Ground-state bootstrap of three coupled Kerr oscillators with one- and two-photon driving

Bosonic modes a, b and c have, with no cut-off on the number of quanta,
  H = a†²a² − a†a − (a† + a) + b†²b² − 2b†b − (b†² + b²) + 2c†²c² − 2c†c − 0.25(c†² + c²) + a†b†ab − 2(a†c + c†a).
Bound its lowest eigenvalue E₀ on both sides.

Bounds, including derived ones, are rounded outwards (lower ones down, upper ones up). Widths and growth factors come from the printed numbers.

Means are taken in a ground state, averaged over b → −b and complex conjugation, so they are real. The equations of motion are
  [a, H] = 2a†a² + b†ab − a − 2c − 1
  [b, H] = a†ab + 2b†b² − 2b† − 2b
  [c, H] = 4c†c² − 2a − 0.5c† − 2c
Stationarity, ⟨[O, H]⟩ = 0, gives
  O = a: 2⟨a†a²⟩ + ⟨b†ab⟩ − ⟨a⟩ − 2⟨c⟩ − 1 = 0
  O = c: 4⟨c†c²⟩ − 2⟨a⟩ − 2.5⟨c⟩ = 0
  O = a²: 4⟨a†a³⟩ + 2⟨b†a²b⟩ − 4⟨ac⟩ − 2⟨a⟩ = 0
  O = b²: 2⟨a†ab²⟩ + 4⟨b†b³⟩ − 2⟨b²⟩ − 4⟨b†b⟩ − 2 = 0
  O = c²: 8⟨c†c³⟩ − 4⟨ac⟩ − ⟨c†c⟩ − 0.5 = 0
No operator lowers the ground energy, so ⟨O†[H, O]⟩ ≥ 0:
  O = a: −2⟨a†²a²⟩ − ⟨a†b†ab⟩ + ⟨a†a⟩ + 2⟨c†a⟩ + ⟨a⟩ ≥ 0
  O = a†: 2⟨a†²a²⟩ + ⟨a†b†ab⟩ + 3⟨a†a⟩ − 2⟨c†a⟩ + ⟨b†b⟩ − ⟨a⟩ − 1 ≥ 0
  O = b: −⟨a†b†ab⟩ − 2⟨b†²b²⟩ + 2⟨b²⟩ + 2⟨b†b⟩ ≥ 0
  O = b†: ⟨a†b†ab⟩ + 2⟨b†²b²⟩ + ⟨a†a⟩ − 2⟨b²⟩ + 2⟨b†b⟩ − 2 ≥ 0
  O = a†a: 2⟨c†a⟩ + ⟨a⟩ ≥ 0
  O = a†b: ⟨a†²b†a²b⟩ − ⟨a†b†²ab²⟩ + 2⟨a†ab²⟩ + 3⟨a†b†ab⟩ − 2⟨b†c†ab⟩ − ⟨b†²b²⟩ − ⟨b†ab⟩ + 2⟨b²⟩ + ⟨b†b⟩ ≥ 0

By themselves, squares O†O with O above degree 2 add nothing, since their leading terms can't cancel. They count in the rows that impose both ⟨O†O⟩ ≥ 0 and ⟨O†[H, O]⟩ ≥ 0. The table has the least and greatest ⟨H⟩ that the constraints allow, for all O up to a degree, from exactly checked semidefinite duals. The width between them is relative to 1.60, the best upper bound's gain over the best coherent state, whose energy is about −8.841.

constraints | free moments | lower | upper | width | seconds
squares only | 64 | −10.500 | none | — | 0.08
both, degree 2 | 108 | −10.497 | −4.48 | 3.8 | 0.4
both, degree 3 | 406 | −10.4475 | −9.98 | 0.29 | 39

A trial state with 18 oscillator states a mode gives E₀ ≤ −10.4392. With constraints left out at degree 3, each bound's distance from the opposite end of the best interval, [−10.4475, −10.4392], grows by the factor in brackets:

restriction | lower | upper
O above degree 2 only annihilates | −10.490 (×6.1) | −5.36 (×11)
O above degree 2 has at most one creation operator | −10.462 (×2.7) | −6.07 (×9.4)
no O above degree 2 mixes modes | −10.486 (×5.6) | −6.28 (×8.9)
⟨O†[H, O]⟩ ≥ 0 only to degree 2, stationarity kept | −10.451 (×1.4) | −6.40 (×8.7)
⟨O†O⟩ only to degree 2 | −10.490 (×6.1) | −8.97 (×3.2)

With ⟨H⟩ at most the trial state's energy, the constraints bound other means, beside uncertified values.

mean of | certified at degree 3 | an optimum with squares only
a†a | [1.405, 1.430] | 1.39
b†b | [1.458, 1.512] | 1.56
c†c | [1.4345, 1.4414] | 1.44
a†²a² | [1.316, 1.374] | 1.26
a† + a | [2.190, 2.220] | 2.16
a†² + a² | [1.774, 1.810] | 1.71
a†b†ab | [1.944, 2.019] | 2.04

The best coherent state, rounded to a = 1.1, b = −1.2 and c = 1.1, gives E₀ ≤ −8.826. The ratio ⟨a†²a²⟩/⟨a†a⟩² is in [0.643, 0.697], so the number distribution is narrower than Poisson's. The variance of a + a† is in [0.65, 0.88], below the vacuum's 1. The covariance of a†a and b†b is negative, in [−0.22, −0.02].